Blume–Capel model on the triangular bilayer, with J₁, J₁′, J₂, J₃ and D

The infinite triangular bilayer consists of the integer points (x, y, z) with z = 0 or 1, with metric R² = x² + xy + y² + z². Each site has a spin S = 0 or ±1, and H = Σ J SᵢSⱼ + Σ D Sᵢ², counting each pair once, with couplings labelled by symmetry class.

class | R² | example | pairs per site
1 | 1 | (0,0,0) to (1,0,0), Δz = 0 | 3
1′ | 1 | (0,0,0) to (0,0,1), Δz = ±1 | 1/2
2 | 2 | (0,0,0) to (1,0,1) | 3
3 | 3 | (0,0,0) to (1,1,0) | 3

Bound the ground-state energy per site, E₀, for (J₁, J₁′, J₂, J₃, D) = (3, −1, 1, −1, 6), (−10, 8, −1, 5, −3), (3, 2, −1, −1, 8) and (5, −2, −4, −2, −2).

With spatial averages Q = ⟨S²⟩ and C = ⟨SᵢSⱼ⟩, the energy per site is E = 3J₁C₁ + (1/2)J₁′C₁′ + 3J₂C₂ + 3J₃C₃ + DQ. An inequality that holds in every state of a small cluster can be averaged over all the cluster's symmetry images. That makes it a linear constraint on these moments in any configuration, periodic or not. Below, a, b, c, … are the values on a cluster's sites, in order, and brackets give the classes of their pairs. Each step adds a constraint that the last optimum violates, and minimizes E again. The steps were picked from a wider search, with the final certificate known.

For (3, −1, 1, −1, 6), E = 6Q + 9C₁ − (1/2)C₁′ + 3C₂ − 3C₃. Term by term, E ≥ −31/2 at the moments (Q, C₁, C₁′, C₂, C₃) = (0, −1, 1, −1, 1).
On the pair a (0,0,0), b (1,1,0) [in class 3], the integer N = a−b has ⟨N⟩ = 0 and ⟨N²⟩ = 2Q − 2C₃, so N(N−1) ≥ 0 gives L₁ = Q − C₃ ≥ 0. It was −1 at the last optimum; now linear programming gives E ≥ −25/2 at (0, −1, 1, −1, 0).
On (0,0,0), (0,0,1) [in class 1′], (a−b)(a−b−1) ≥ 0 gives L₂ = Q − C₁′ ≥ 0. It was −1; now E ≥ −12 at (0, −1, 0, −1, 0).
On (0,0,0), (1,0,0) [in class 1], a² + b² + 2ab ≥ 0 in all 3² states, so L₃ = Q + C₁ ≥ 0. It was −1; now E ≥ −19/2 at (1, −1, 1, −1, 1).
On the equilateral triangle a (0,0,0), b (1,0,0), c (0,1,0) [all pairs in class 1], a² + b² + c² + 2ab + 2ac + 2bc ≥ 0 in all 3³ states, so L₄ = Q + 2C₁ ≥ 0. It was −1; now E ≥ −5 at (1, −1/2, 1, −1, 1).
On (0,0,0), (0,1,0), (1,0,1) [ab in class 1; ac, bc in 2], ab + ac + bc ≥ −1 in all 3³ states, so L₅ = 1 + C₁ + 2C₂ ≥ 0. It was −3/2; now E ≥ −11/4 at (1, −1/2, 1, −1/4, 1).
On the sites of L₄, ab + ac + bc ≥ −1 in all 3³ states, so L₆ = 1 + 3C₁ ≥ 0. It was −1/2; now E ≥ −7/3 at (2/3, −1/3, 2/3, −1/3, 2/3).
The certificate is E + 7/3 = 3L₁ + (1/2)L₂ + (5/2)L₄ + (3/2)L₅ + (5/6)L₆, in which no term is negative. From above, a search of periodic cells suggests S = −1 where x − y ≡ 0 mod 3; S = +1 for 1; otherwise S = 0 (6-site cell). Per cell SᵢSⱼ sums to −6 over 18, 2 over 3, −6 over 18 and 12 over 18 pairs, which matches the optimum, so E₀ = −7/3.
Relative to the ordering energy (a uniformly random configuration’s energy minus this one’s), 4 + 7/3 = 19/3, the gap went 208%, 161%, 153%, 113%, 42%, 6.6%, 0, and dropping one constraint reopens it to 34% (L₁), 2.6% (L₂), 13% (L₄), 32% (L₅) or 6.6% (L₆). For general couplings the multipliers are −3J₃ on L₁, −J₁′/2 on L₂, (J₁′ + 6J₃ + 2D)/2 on L₄, 3J₂/2 on L₅ and (6J₁ − 2J₁′ − 3J₂ − 12J₃ − 4D)/6 on L₆. Varying D alone, the proof holds for 7/2 ≤ D ≤ 29/4. Below 7/2 the structure is beaten by S = +1 where x − y ≡ 0 mod 3; otherwise S = −1 (6-site cell), with moments (1, −1/3, 1, −1/3, 1).

For (−10, 8, −1, 5, −3), E = −3Q − 30C₁ + 4C₁′ − 3C₂ + 15C₃. With L₁ to L₆, E ≥ −55 at (1, 1, −1, 1, −1).
On (0,0,0), (1,0,0), (1,1,0) [ab, bc in 1; ac in 3], (2b−a−c)(2b−a−c−1) ≥ 0 gives L₇ = 3Q − 4C₁ + C₃ ≥ 0. It was −2; now E ≥ −40 at (1, 1/2, −1, 1, −1).
On (0,0,0), (1,1,0), (1,0,1) [ac, bc in 2; ab in 3], (2c−a−b)(2c−a−b−1) ≥ 0 gives L₈ = 3Q − 4C₂ + C₃ ≥ 0. It was −2; now E ≥ −77/2 at (1, 1/2, −1, 1/2, −1).
On the sites of L₇, −ab + ac − bc ≥ −1 in all 3³ states, so L₉ = 1 − 2C₁ + C₃ ≥ 0. It was −1; now E ≥ −25 at (1, 1, −1, 1, 1).
On (0,0,0), (1,0,0), (0,0,1) [ab in 1; ac in 1′; bc in 2], −ab + ac − bc ≥ −1 in all 3³ states, so L₁₀ = 1 − C₁ + C₁′ − C₂ ≥ 0. It was −2; now E ≥ −22 at (1, 0, −1, 0, −1).
On (2,0,0), (0,1,0), (1,2,0) [all pairs in class 3], ab + ac + bc ≥ −1 in all 3³ states, so L₁₁ = 1 + 3C₃ ≥ 0. It was −2; now E ≥ −21 at (1, 1/3, −1, −1/3, −1/3).
The certificate is E + 21 = (27/2)L₉ + 3L₁₀ + (1/2)L₁₁ + 3(1 − Q) + (1 + C₁′). Take S = −1 where y + 2z ≡ 0, 1 mod 4; otherwise S = +1 (8-site cell). Per cell SᵢSⱼ sums to 8 over 24, −4 over 4, −8 over 24 and −8 over 24 pairs, which matches the optimum, so E₀ = −21.
Relative to the ordering energy, −2 + 21 = 19, the gap went 179%, 100%, 92%, 21%, 5.3%, 0, and dropping one constraint reopens it to 47% (L₉), 21% (L₁₀) or 5.3% (L₁₁). The simpler choice of S = −1 where z ≡ 0 mod 2; otherwise S = +1 (2-site cell) has moments (1, 1, −1, −1, 1), so the certificate's nonzero term is L₁₁ = 4, and it lies (1/2)·4 = 2 above the lower bound.

For (3, 2, −1, −1, 8), E = 8Q + 9C₁ + C₁′ − 3C₂ − 3C₃. With L₁ to L₁₁, E ≥ −7/3 at (2/3, −1/3, −2/3, 2/3, 2/3).
On the sites of L₅, (a+b−2c)(a+b−2c−1) ≥ 0 gives L₁₂ = 3Q + C₁ − 4C₂ ≥ 0. It was −1; now E ≥ −11/6 at (2/3, −1/3, −11/12, 5/12, 2/3).
On the sites of L₅, ab − ac − bc ≥ −1 in all 3³ states, so L₁₃ = 1 + C₁ − 2C₂ ≥ 0. It was −1/6; now E ≥ −12/7 at (4/7, −2/7, −13/14, 5/14, 4/7).
On the sites of L₂, a² + b² + 2ab ≥ 0 in all 3² states, so L₁₄ = Q + C₁′ ≥ 0. It was −5/14; now E ≥ −19/14 at (4/7, −2/7, −4/7, 5/14, 4/7).
On the sites of L₁₀, a² + c² − ab + 2ac − bc ≥ 0 in all 3³ states, so L₁₅ = 2Q − C₁ + 2C₁′ − C₂ ≥ 0. It was −1/14; now E ≥ −4/3 at (2/3, −1/3, −2/3, 1/3, 2/3).
The certificate is E + 4/3 = 3L₁ + 4L₄ + (4/3)L₁₃ + (1/3)L₁₄ + (1/3)L₁₅. Take S = −1 at (0,0,0), (1,0,1); S = +1 at (1,0,0), (0,0,1); otherwise S = 0, with periods (1,1,0), (−1,2,0) (6-site cell). Per cell SᵢSⱼ sums to −6 over 18, −2 over 3, 6 over 18 and 12 over 18 pairs, which matches the optimum, so E₀ = −4/3.
Relative to the ordering energy, 16/3 + 4/3 = 20/3, the gap went 15%, 7.5%, 5.7%, 0.36%, 0, and dropping one constraint reopens it to 25% (L₁), 13% (L₄), 3.1% (L₁₃) or 0.36% (L₁₅). Dropping just L₁₄ costs nothing. For general couplings the multipliers are −3J₃ on L₁, (6J₃ + 2D − J₁′)/2 on L₄, (3J₁ + J₁′ − 3J₂ − 6J₃ − 2D)/3 on L₁₃, (24J₁ + 11J₁′ + 12J₂ − 48J₃ − 16D)/6 on L₁₄ and (12J₃ + 4D − 6J₁ − 2J₁′ − 3J₂)/3 on L₁₅. Varying J₃ alone, the proof holds for −13/12 ≤ J₃ ≤ −23/24.

For (5, −2, −4, −2, −2), E = −2Q + 15C₁ − C₁′ − 12C₂ − 6C₃. With L₁ to L₁₅, E ≥ −18 at (1, −1/3, 1, 1/3, 1).
On the sites of L₁₀, ab − ac − bc ≥ −1 in all 3³ states, so L₁₆ = 1 + C₁ − C₁′ − C₂ ≥ 0. It was −2/3; now E ≥ −52/3 at (1, −1/3, 1/3, 1/3, 1).
On a (0,0,0), b (1,0,0), c (0,1,0), d (0,0,1), e (1,0,1) [ab, ac, bc, de in 1; ad, be in 1′; ae, bd, cd, ce in 2], N = a+b+2c−2d−2e has ⟨N⟩ = 0 and ⟨N²⟩ = 14Q + 18C₁ − 8C₁′ − 24C₂, so N(N−1) ≥ 0 gives L₁₇ = 7Q + 9C₁ − 4C₁′ − 12C₂ ≥ 0. It was −4/3; now E ≥ −17 at (1, −1/3, 0, 1/3, 1).
On a (0,0,0), b (1,0,0), c (0,1,0), d (0,0,1), e (1,0,1), f (0,1,1) [ab, ac, bc, de, df, ef in 1; ad, be, cf in 1′; ae, af, bd, bf, cd, ce in 2], N = a+b+c−d−e−f has ⟨N⟩ = 0 and ⟨N²⟩ = 6Q + 12C₁ − 6C₁′ − 12C₂, so N(N−1) ≥ 0 gives L₁₈ = Q + 2C₁ − C₁′ − 2C₂ ≥ 0. It was −1/3; now E ≥ −50/3 at (1, −1/3, −1/3, 1/3, 1).
The certificate is E + 50/3 = (8/3)L₆ + 5L₁₃ + L₁₈ + 3(1 − Q) + 6(1 − C₃). Take S = −1 where x − y − z ≡ 0 mod 3; otherwise S = +1 (6-site cell). Per cell SᵢSⱼ sums to −6 over 18, −1 over 3, 6 over 18 and 18 over 18 pairs, which matches the optimum, so E₀ = −50/3.
Relative to the ordering energy, −4/3 + 50/3 = 46/3, the gap went 8.7%, 4.3%, 2.2%, 0, and dropping one constraint reopens it to 8.7% (L₆), 14% (L₁₃) or 2.2% (L₁₈). As C₁′ = −1/3 + (1/3)L₆ + L₁₃ − L₁₈ − (1 − Q), any configuration within ε of E₀ has −1/3 − ε ≤ C₁′ ≤ −1/3 + (1/5)ε.

The searches whose results were kept took 0.2 s, with candidate clusters and inequalities already listed.